Six protons in the 0h9/2 shell with an attraction in J = 6 pairs alone: bounds on the lowest I = 8 level

Six protons occupy one j = 9/2 orbit, a finite basis of 10 states. In MeV,
H = −n₆,
where n_J counts the pairs of angular momentum J = 0, 2, …, 8. The lowest level thus has as many J = 6 pairs as its quantum numbers permit. Bound E, the lowest of the two levels with total spin I = 8.

Bounds are rounded outwards (lower ones down, upper ones up). Gaps and percentages come from the printed numbers.

⟨H⟩ depends only on the mean n_J ≥ 0, so minimizing it under any conditions that every state obeys bounds E from below. There are 6·5/2 = 15 pairs, so E ≥ 15·(−1) = −15. Written as a sum over pairs, I² fixes X = 6 n₂ + 20 n₄ + 42 n₆ + 72 n₈ at I(I + 1) + 6·4·j(j + 1) = 72 + 594 = 666. These sum rules give −13.80, at n₆ = 69/5 and n₈ = 6/5.

The square of the rank-k multipole operator (k = 2, …, 9) can't be negative. Recoupled into pairs, it is G_k = 6 + 2 Σ R_k(J) n_J ≥ 0, with R_k(J) = −10{9/2 9/2 J; 9/2 9/2 k} (a 6j symbol). The four holes form pairs too. In a channel of w = 2J + 1 states, reordering the operators counts h_J = n_J + w(1 − 2·6/10) ≥ 0 of them, so n₀ ≥ 1/5, n₂ ≥ 1, n₄ ≥ 9/5, n₆ ≥ 13/5 and n₈ ≥ 17/5. With v particles unpaired (the seniority), the quasi-spin Casimir gives n₀ = (6 − v)(6 − v)/20. The levels divide into 1 with v = 2 and 1 with v = 4, so n₀ ≤ 4/5.

Of these 14 inequalities the minimum violates seven. Each step imposes the violated one that raises the bound most. Only the closest runners-up are named, and bounds come from the unrounded minima.
1. G₂ = 6 + (66 n₀ + 43 n₂ + n₄ − 32 n₆ − 12 n₈)/33 is −86/11 there. Imposing G₂ ≥ 0 gives E ≥ −8.89, at n₀ = 43/21, n₆ = 311/35 and n₈ = 61/15. In its place, n₈ ≥ 17/5 would give −10.03, G₆ (which was −6.0) would give −10.04 and n₄ ≥ 9/5 would give −10.68.
2. Imposing n₄ ≥ 9/5 gives E ≥ −7.40, at n₀ = 41/30, n₄ = 9/5, n₆ = 37/5 and n₈ = 133/30. In its place, n₀ ≤ 4/5 would give −8.39, G₇ (which was −3.4) would give −8.50 and G₅ (which was −2.2) would give −8.58.
3. Imposing n₂ ≥ 1 gives E ≥ −7.09, at n₀ ≈ 0.581, n₂ = 1, n₄ = 9/5, n₆ = 248/35 and n₈ = 68/15. In its place, G₇ (which was −2.1) would give −7.16.
Now all 14 hold. The linear program's multipliers give a certificate, in which no term after the first is negative in this sector. Using Σ n_J = 15,
H = −248/35 + (22/35) G₂ + (52/63) h₄ + (11/35) h₂ + (13/630) (X − 666) ≥ −248/35.
Leaving out one group at a time, the linear program falls to −8.00 without the even-rank G_k and to −7.70 without the hole pairs, and can spare seniority or the odd-rank G_k.

Trial states in this sector bound E from above. The one of seniority 2, with n_J ≈ 0.80, 1.55, 2.48, 4.18, 5.99, gives E ≤ −4.18. One of greatest G₂, with n_J ≈ 0.75, 1.46, 2.89, 3.77, 6.12, gives E ≤ −3.77. The best I = 8 vector in 5 determinants (5 ms), with n_J ≈ 0.42, 1.59, 2.33, 5.26, 5.40, gives E ≤ −5.26. The best vector's excess of 1.83 MeV over −7.09 comes from the certificate's terms (multiplier times value in the unrounded state), led by (22/35)·1.91 for G₂ (66%), (52/63)·0.532 for h₄ (24%) and (11/35)·0.586 for h₂ (10%).

For O of the form a†a†a† (T1) or a†a†a (T2), the three-body terms of O†O + OO† ≥ 0 cancel, which leaves 22 matrix conditions on the n_J, of size ≤ 5. Step 3 violates seven, above all T2 at rank 7/2. That one implies 100 n₀ + 219 n₂ + 89 n₄ − 88 n₆ − 2 n₈ ≥ 0, where step 3 has −195, and this cut alone gives −6.29. With all 22, a minimum (uncertified) has n_J ≈ 0.39, 1.35, 2.31, 5.91, 5.05.
conditions | E ≥ | gap | time
sum rules | −13.80 | 918% | <1 ms
linear program | −7.09 | 197% | <1 ms
+ T1 | −6.58 | 142% | 20 ms
+ T2 | −5.91 | 70% | 30 ms
Gaps to the upper bound are shares of the 0.93 MeV of binding below −4.33, the mean energy of all states. So −5.91 ≤ E ≤ −5.26 MeV, with the lower bound from the T2 row, whose own certificate isn't printed.

Nearby spins have these numbers of levels, two lower bounds and upper bound.
I | levels | linear program | + T1, T2 | E ≤
4 | 3 | −7.76 | −6.65 | −6.13
5 | 1 | −7.29 | −6.12 | −4.43
6 | 3 | −7.71 | −6.39 | −5.65
7 | 1 | −6.99 | −5.87 | −4.00
8 | 2 | −7.09 | −5.91 | −5.26
9 | 1 | −6.59 | −5.52 | −4.72
10 | 1 | −6.23 | −5.27 | −4.01
12 | 1 | −5.20 | −4.49 | −4.29
A further trial vector, of unrestricted spin, puts the ground state at or below −6.81. Run on all 11 possible spins, listed or not, the linear program leaves I ≤ 8 for it, the least bound among the rest being −6.59 at I = 9. Adding T1 and T2 proves that I = 0, the least bound among the rest being −6.78 at I = 2.